Sharing out the kinetic energy in He₃H₂⁷⁺ as a piece of the triangular lattice

Nuclei 1–5, of charges 1, 1, 2, 2, 2, are fixed in the xy plane at (0,1), (1,0), (1,2), (3,2) and (5,2), with x in units of 0.4 and y in units of 0.4√3. An electron in ℝ³, at distances r₁, …, r₅ from them, has H = −½Δ − 1/r₁ − 1/r₂ − 2/r₃ − 2/r₄ − 2/r₅ in atomic units. How well do fragments of fewer than 5 nuclei bound its ground energy E from below?

Bounds are rounded outwards (lower ones down, upper ones up). Gaps, and the percentages of them closed, come from the printed bounds.

The point group is Cs, and no two sites are equivalent. The distances are
site | to 1 | to 2 | to 3 | to 4 | to 5
1 | 0 | 0.8 | 0.8 | 1.39 | 2.12
2 | 0.8 | 0 | 1.39 | 1.6 | 2.12
3 | 0.8 | 1.39 | 0 | 0.8 | 1.6
4 | 1.39 | 1.6 | 0.8 | 0 | 0.8
5 | 2.12 | 2.12 | 1.6 | 0.8 | 0

If H is an average of Hamiltonians with charges on fewer sites, E is at least the average of their ground energies, since H's ground state is a trial state for each of these fragments. Single atoms do best with charge 8 each and the weights 1/8, 1/8, 1/4, 1/4 and 1/4, which gives E ≥ −32. For more sites, a search with linear programs picks weights, and charges in steps of 0.5. Beyond pairs it skips some sets of sites, favouring the most spread out. Pairs are certified in spheroidal coordinates, larger fragments by Birman–Schwinger.

With nearest-neighbour pairs:
−½Δ − 3/r₁ − 5/r₂ (sites 0.8 apart) ≥ −16.38, weight 1/5
−½Δ − 3/r₁ − 5/r₃ (sites 0.8 apart) ≥ −16.38, weight 2/15
−½Δ − 5/r₃ − 3/r₄ (sites 0.8 apart) ≥ −16.38, weight 4/15
−½Δ − 3/r₄ − 5/r₅ (sites 0.8 apart) ≥ −16.38, weight 2/5
The charges add up: (1/5)(3) + (2/15)(3) = 1 on {1}; (1/5)(5) = 1 on {2}; (2/15)(5) + (4/15)(5) = 2 on {3}; (4/15)(3) + (2/5)(3) = 2 on {4}; (2/5)(5) = 2 on {5}. So E ≥ −(1/5)(16.38) − (2/15)(16.38) − (4/15)(16.38) − (2/5)(16.38) ≥ −16.38.

With all pairs:
−½Δ − 4/r₁ − 4/r₄ (sites 1.39 apart) ≥ −11.16, weight 1/4
−½Δ − 4/r₂ − 4/r₄ (sites 1.6 apart) ≥ −10.65, weight 1/4
−½Δ − 4/r₃ − 4/r₅ (sites 1.6 apart) ≥ −10.65, weight 1/2
The charges add up: (1/4)(4) = 1 on {1}; (1/4)(4) = 1 on {2}; (1/2)(4) = 2 on {3}; (1/4)(4) + (1/4)(4) = 2 on {4}; (1/2)(4) = 2 on {5}. So E ≥ −(1/4)(11.16) − (1/4)(10.65) − (1/2)(10.65) ≥ −10.78.

With triples:
−½Δ − 3.5/r₁ − 3/r₄ − 3/r₅ (sites 1.39, 2.12, 0.8 apart) ≥ −11.29, weight 2/7
−½Δ − 1.5/r₂ − 2.5/r₃ − 3/r₄ (sites 1.39, 1.6, 0.8 apart) ≥ −9.11, weight 2/35
−½Δ − 2/r₂ − 2.5/r₃ − 3/r₄ ≥ −9.45, weight 32/105
−½Δ − 1/r₂ − 3/r₃ − 3/r₅ (sites 1.39, 2.12, 1.6 apart) ≥ −7.29, weight 5/21
−½Δ − 3.5/r₂ − 3/r₄ − 2.5/r₅ (sites 1.6, 2.12, 0.8 apart) ≥ −10.17, weight 2/105
−½Δ − 4/r₃ − 4/r₅ (sites 1.6 apart) ≥ −10.65, weight 2/21
The charges add up: (2/7)(3.5) = 1 on {1}; (2/35)(1.5) + (32/105)(2) + (5/21)(1) + (2/105)(3.5) = 1 on {2}; (2/35)(2.5) + (32/105)(2.5) + (5/21)(3) + (2/21)(4) = 2 on {3}; (2/7)(3) + (2/35)(3) + (32/105)(3) + (2/105)(3) = 2 on {4}; (2/7)(3) + (5/21)(3) + (2/105)(2.5) + (2/21)(4) = 2 on {5}. So E ≥ −(2/7)(11.29) − (2/35)(9.11) − (32/105)(9.45) − (5/21)(7.29) − (2/105)(10.17) − (2/21)(10.65) ≥ −9.57.

With quadruples:
−½Δ − 1.5/r₁ − 2/r₃ − 2/r₄ − 2/r₅ (sites 0.8, 1.39, 2.12, 0.8, 1.6, 0.8 apart) ≥ −8.19, weight 2/5
−½Δ − 2/r₁ − 2/r₃ − 2/r₄ − 2/r₅ ≥ −8.70, weight 1/5
−½Δ − 2.5/r₂ − 2/r₃ − 2/r₄ − 2/r₅ (sites 1.39, 1.6, 2.12, 0.8, 1.6, 0.8 apart) ≥ −8.59, weight 2/5
The charges add up: (2/5)(1.5) + (1/5)(2) = 1 on {1}; (2/5)(2.5) = 1 on {2}; (2/5)(2) + (1/5)(2) + (2/5)(2) = 2 on {3}; (2/5)(2) + (1/5)(2) + (2/5)(2) = 2 on {4}; (2/5)(2) + (1/5)(2) + (2/5)(2) = 2 on {5}. So E ≥ −(2/5)(8.19) − (1/5)(8.70) − (2/5)(8.59) ≥ −8.46.

All 5 nuclei together, with 10 Sturmian shells each, give −8.420 ≤ E ≤ −8.390 in 1.7 s. Gaps are measured from −8.390.
fragments | site sets tried | lower | gap/(−E) | previous gap closed | added time
atoms | 5 | −32 | 281% | – | –
nearest-neighbour pairs | 4 | −16.38 | 95% | 66% | 0.3 s
all pairs | 10 | −10.78 | 28% | 70% | 0.4 s
triples | 7 | −9.57 | 14% | 51% | 25 s
quadruples | 4 | −8.46 | 0.83% | 94% | 21 s
About 17% of the last gap is slack in the fragments' own floors, judging by uncertified energies.

By weight, the chosen pairs are 1.55 apart, against 1.34 over all 10 pairs. Searching again without one pair takes −10.78 to −12.03 for {3,5}, −11.47 for {2,4} and −11.34 for {1,4}. The pair bound lets each fragment choose its own state, with these uncertified moments:
state | ⟨−½Δ⟩ | ⟨1/r⟩ at 1 | ⟨1/r⟩ at 2 | ⟨1/r⟩ at 3 | ⟨1/r⟩ at 4 | ⟨1/r⟩ at 5
{1,4}, charges 4, 4 | 7.20 | 2.29 | – | – | 2.29 | –
{2,4}, charges 4, 4 | 7.45 | – | 2.26 | – | 2.26 | –
{3,5}, charges 4, 4 | 7.45 | – | – | 2.26 | – | 2.26
all 5 | 2.9 | 0.902 | 0.686 | 1.64 | 2.10 | 1.12
On average they pay 7.39 of kinetic energy for 18.2 of attraction, where the real state pays 2.9 for 11.3.

The nuclei repel by at least 22.27, so the −16.38 from nearest-neighbour pairs, unlike the atoms' bound, puts this geometry above −2, the energy of He⁺ and 4 distant bare nuclei.